Exact dimer ground states of a spin-(5/2, 5/2, ½) chain with one dimer and a lone spin per cell

Each cell n ∈ ℤ has spins aₙ, bₙ and cₙ of lengths 5/2, 5/2 and ½ (ħ = 1), in that order. With Tₙ = aₙ + bₙ,

H = D + λV, D = Σₙ 0.5 Tₙ², V = Σₙ [bₙ·Tₙ₊₁ + cₙ·Tₙ₊₁].

Singlets on these dimers have energy 0. Bracket the range −λ₋ ≤ λ ≤ λ₊ in which no state is lower.

Bounds are rounded outwards (lower ones down, upper ones up), but values after ≈ are rounded to the nearest. Percentages come from the printed bounds.

If C is a spin, or a sum of spins, outside a dimer of total spin T, and has length at most ℓ, then −r T²/2 ≤ C·T ≤ ℓ T²/2, with r = 1 for ℓ = ½ and ℓ + 1 otherwise, the triplet being the worst case. H ≥ 0 as long as each dimer's term in D pays for its terms in λV.

For λ > 0, the terms of V, grouped by dimer, obey (bₙ₋₁ + cₙ₋₁)·Tₙ ≥ −4 Tₙ²/2, so λ₊ ≥ 1/4.

Any state with ⟨λV⟩ < 0 wins once |λ| > ⟨D⟩/|⟨V⟩|. Trial states that gained little or nothing are left out. As a product state that repeats every two cells, couple c₁ + b₂ (spin 3) with a₂ to total spin ½, pointing down, so that ⟨c₁·a₂⟩ = −5/3, ⟨a₂·b₂⟩ = −25/3, ⟨cᶻ₁⟩ = −2/9, ⟨bᶻ₂⟩ = −10/9 and ⟨aᶻ₂⟩ = 5/6; likewise c₂ + b₃ with a₃, pointing up. Per cell this has ⟨D⟩ = 5/12 and ⟨V⟩ = −235/324, so λ₊ ≤ 27/47 ≈ 0.5745. The best state of a finite run, with singlets and unpolarized lone spins elsewhere, gives λ₊ ≤ 0.3897 on a₁…b₂ (total spin ½) and 0.3608 on c₁…b₃ (0). Matrix-product states of bond dimension χ give λ₊ ≤ 0.8740/2.6115 ≤ 0.3347 (χ = 8), 0.7147/2.2642 ≤ 0.3157 (χ = 16) and 0.7061/2.2586 ≤ 0.3127 (χ = 32). The optimally weighted clusters tried, of up to 7 spins, add nothing visible to 0.25. So 0.25 ≤ λ₊ ≤ 0.3127. The upper bound comes from the state with χ = 32, by a separate certificate that is not printed.

For λ < 0, the terms of −V, grouped by dimer, obey −(bₙ₋₁ + cₙ₋₁)·Tₙ ≥ −3 Tₙ²/2, so λ₋ ≥ 1/3.

As a product state that repeats every cell, point a₁, b₁, c₁ up. Per cell this has ⟨D⟩ = 15 and ⟨V⟩ = 15, so λ₋ ≤ 1. Finite runs give λ₋ ≤ 0.4996 on a₁…b₂ (total spin 3/2) and 0.4806 on c₁…b₃ (2). Matrix-product states give λ₋ ≤ 0.9536/2.2813 ≤ 0.4181 (χ = 8), 0.7007/1.7472 ≤ 0.4011 (χ = 16) and 0.6209/1.5631 ≤ 0.3973 (χ = 32). Sharing each term among its copies in a cluster, equally or optimally, gives these lower bounds on λ₋:

best cluster tried of each length | equal shares | optimized | short of 0.3973 by | time
b₁…b₂ | 0.333 | 0.333 | 16% | 0.04 s
b₁…c₂ | 0.333 | 0.333 | 16% | 0.05 s
c₁…b₃ | 0.268 | 0.342 | 14% | 0.4 s
c₁…c₃ | 0.268 | 0.342 | 14% | 2 s

So 0.342 ≤ λ₋ ≤ 0.3973. The lower bound comes from the row c₁…b₃, and the upper from the state with χ = 32, by separate certificates that are not printed.